25 free fermions in a polyomino of 15 squares

· A B C · ·
· D E F G ·
H I J K L M
N O · · · ·

A to O are unit squares. Spinless fermions fill the lowest 25 levels λₙ of the continuum −∇² in their union, which has hard walls. Bound each level and the total energy. Which level is sin πx sin πy?

Bounds are rounded outwards (lower ones down, upper ones up). Gaps and percentages come from the printed bounds.

With area 15, the Li–Yau bound on the sum is 2π×25²/15 ≥ 261.7. Cutting the region into rectangles, and freeing each side that isn't entirely wall, lowers every level. A rectangle's levels are π² times the sum of (half-waves/length)² along x and y:

piece | size | hard on | levels/π²
ABCDEF | 3×2 | left, top | (1/6)² + (1/4)² = 13/144; (1/2)² + (1/4)² = 5/16; (1/6)² + (3/4)² = 85/144; (5/6)² + (1/4)² = 109/144; (1/2)² + (3/4)² = 13/16; (5/6)² + (3/4)² = 181/144; (7/6)² + (1/4)² = 205/144; (1/6)² + (5/4)² = 229/144; (1/2)² + (5/4)² = 29/16; (7/6)² + (3/4)² = 277/144; too high: (5/6)² + (5/4)² = 325/144
G | 1×1 | right, top | (1/2)² + (1/2)² = 1/2; too high: (1/2)² + (3/2)² = 5/2
HINO | 2×2 | left, bottom | (1/4)² + (1/4)² = 1/8; (1/4)² + (3/4)² = 5/8; (3/4)² + (1/4)² = 5/8; (3/4)² + (3/4)² = 9/8; (1/4)² + (5/4)² = 13/8; (5/4)² + (1/4)² = 13/8; (3/4)² + (5/4)² = 17/8; (5/4)² + (3/4)² = 17/8; too high: (1/4)² + (7/4)² = 25/8
JKLM | 4×1 | right, bottom | (1/8)² + (1/2)² = 17/64; (3/8)² + (1/2)² = 25/64; (5/8)² + (1/2)² = 41/64; (7/8)² + (1/2)² = 65/64; (9/8)² + (1/2)² = 97/64; (11/8)² + (1/2)² = 137/64; too high: (1/8)² + (3/2)² = 145/64

Hard partitions raise every level:

piece | size | levels/π²
ABCDEFIJK | 3×3 | (1/3)² + (1/3)² = 2/9; (1/3)² + (2/3)² = 5/9; (2/3)² + (1/3)² = 5/9; (2/3)² + (2/3)² = 8/9; (1/3)² + 1 = 10/9; 1 + (1/3)² = 10/9; (2/3)² + 1 = 13/9; 1 + (2/3)² = 13/9; (1/3)² + (4/3)² = 17/9; (4/3)² + (1/3)² = 17/9; 1 + 1 = 2; (2/3)² + (4/3)² = 20/9; (4/3)² + (2/3)² = 20/9; 1 + (4/3)² = 25/9; (4/3)² + 1 = 25/9; (1/3)² + (5/3)² = 26/9; (5/3)² + (1/3)² = 26/9; (2/3)² + (5/3)² = 29/9; (5/3)² + (2/3)² = 29/9; too high: (4/3)² + (4/3)² = 32/9
G, H | 1×1 | 1 + 1 = 2; too high: 1 + 2² = 5
LM, NO | 2×1 | (1/2)² + 1 = 5/4; 1 + 1 = 2; too high: (3/2)² + 1 = 13/4

Crouzeix–Raviart levels μₙ on triangles of diameter at most h give 1/λₙ ≤ 1/μₙ + (0.1893h)² (Liu). This proves λ₂₈ ≥ 29.6, which lets the Lehmann–Goerisch method turn 27 piecewise polynomial Ritz functions into lower bounds. Level by level, there are four lower bounds and two upper ones:

n | ≥ cut | ≥ enclosing 6×4 box | ≥ Liu | ≥ Lehmann | ≤ Ritz | ≤ partitioned
1 | 0.89 | 0.89 | 1.88 | 1.88826 | 1.88827 | 2.20
2 | 1.23 | 1.71 | 3.72 | 3.74645 | 3.74647 | 5.49
3 | 2.62 | 2.74 | 4.39 | 4.40845 | 4.40847 | 5.49
4 | 3.08 | 3.08 | 5.76 | 5.77780 | 5.77782 | 8.78
5 | 3.85 | 3.56 | 6.54 | 6.57410 | 6.57411 | 10.97
6 | 4.93 | 4.93 | 8.48 | 8.52912 | 8.52914 | 10.97
7 | 5.82 | 5.00 | 9.90 | 9.97969 | 9.97972 | 12.34
8 | 6.16 | 5.82 | 10.41 | 10.47423 | 10.47425 | 12.34
9 | 6.16 | 6.64 | 11.75 | 11.83661 | 11.83664 | 14.26
10 | 6.32 | 6.85 | 12.51 | 12.59095 | 12.59097 | 14.26
11 | 7.47 | 7.47 | 12.55 | 12.62032 | 12.62033 | 18.65
12 | 8.01 | 8.01 | 12.95 | 13.03747 | 13.03749 | 18.65
13 | 10.02 | 9.32 | 15.74 | 15.84011 | 15.84013 | 19.74
14 | 11.10 | 9.93 | 16.01 | 16.11990 | 16.11993 | 19.74
15 | 12.40 | 10.14 | 17.26 | 17.41848 | 17.41853 | 19.74
16 | 14.05 | 10.48 | 18.35 | 18.51470 | 18.51473 | 19.74
17 | 14.95 | 10.96 | 19.60 | 19.73920 | 19.73921 | 19.74
18 | 15.69 | 12.33 | 20.05 | 20.27144 | 20.27156 | 21.94
19 | 16.03 | 12.33 | 20.69 | 20.87082 | 20.87087 | 21.94
20 | 16.03 | 12.40 | 22.09 | 22.33782 | 22.33794 | 27.42
21 | 17.88 | 14.05 | 23.11 | 23.37103 | 23.37118 | 27.42
22 | 18.98 | 14.25 | 24.20 | 24.47296 | 24.47328 | 28.52
23 | 20.97 | 15.42 | 24.82 | 25.08558 | 25.08593 | 28.52
24 | 20.97 | 15.69 | 25.57 | 25.85593 | 25.85636 | 31.81
25 | 21.12 | 15.90 | 27.15 | 27.44975 | 27.45098 | 31.81

Below, bracketing sums the cut and partitioned columns, and the finer Liu row and the last row sum theirs. The other rows are separate runs. Rows with a polynomial degree use Lehmann–Goerisch and Ritz, on meshes that are plain or graded towards the re-entrant corners. Liu's totals are compared with the last upper bound.

method | size | total ≥ | total ≤ | gap/upper | time
bracketing | 4 and 5 pieces | 266 | 453 | 41% | –
Liu, h = 0.35 | 680 edges | 335.8 | – | 11% | 0.1 s
Liu, h = 0.088 | 11360 edges | 375.4 | – | 0.90% | 2.3 s
degree 2 | 201 functions | no bound, as Ritz value 27 is 30.78 | 393.4 | – | 20 ms
degree 3 | 481 functions | 372.1 | 379.7 | 2.0% | 50 ms
degree 3, graded | 889 functions | 375.6 | 379.3 | 0.98% | 90 ms
degree 5, graded | 3721 functions | 378.8111 | 378.8144 | 0.00087% | 0.4 s

The function sin πx sin πy vanishes on every grid line, so 2π² = 19.739… is an exact level. Only the enclosure of λ₁₇ contains it, so it is that level, and simple. It has 15 nodal domains, where Courant's theorem allows 17.